Bound states of a waveguide junction with four leads

↑ · · ↑
A B C D
↓ · · ↓

The lettered columns are 2, 3, 2 and 3 wide, and the row is 2 high. Each arrow continues its row or column to infinity. With hard walls, bound the eigenvalues λₙ of −∇² below the continuum.

Bounds are rounded outwards (lower ones down, upper ones up). Gaps and binding energies come from the printed numbers.

The leads are 2 and 3 wide, so the continuum's edge is π²/9 = 1.096623. Cutting off the leads and separating these pieces, with Neumann conditions on all sides that aren't entirely wall, can only lower any level that lies below the edge:

piece | size | hard on | levels/π²
A | 2×2 | left | (1/4)² + 0 = 1/16; too high: (1/4)² + (1/2)² = 5/16
BC | 5×2 | bottom, top | too high: 0 + (1/2)² = 1/4
D | 3×2 | right | (1/6)² + 0 = 1/36; too high: (1/2)² + 0 = 1/4

With two values below 1/9, at most two levels lie there. Hard walls around ABCD give 13/50, too high to show binding.

Cut each lead off. A hard wall at the cut raises the levels. A Robin wall with the coefficient κ = √(t − ε), where t is that lead's threshold, can only lower any level that lies below the energy ε. With ε at the edge, finite elements (Lehmann–Goerisch from below, Ritz from above) bracket the count:

lead kept, in widths | Robin levels ≥ | hard levels ≤ | count | time
0 | 0.8151, 2.099 | 2.567 | 0 to 1 | 0.2 s
1/2 | 0.9841, 1.481 | 1.279 | 0 to 1 | 0.4 s
3/2 | 1.029, 1.177 | 1.069, 1.420 | 1 | 0.5 s

Putting ε at the level gives the lower bound below, and trial tails that decay at the rate κ give the upper one. Binding is the edge minus the upper bound.

n | widest lead's κ | lower | upper | binding/edge | gap/binding
1 | 0.2303 | 1.04350 | 1.04353 | 4.84% | 0.057%

So exactly one level lies below the edge. The maps give the trial probabilities in percent (uncertified).

n = 1, with 63% in the leads:
<1 <1  1 36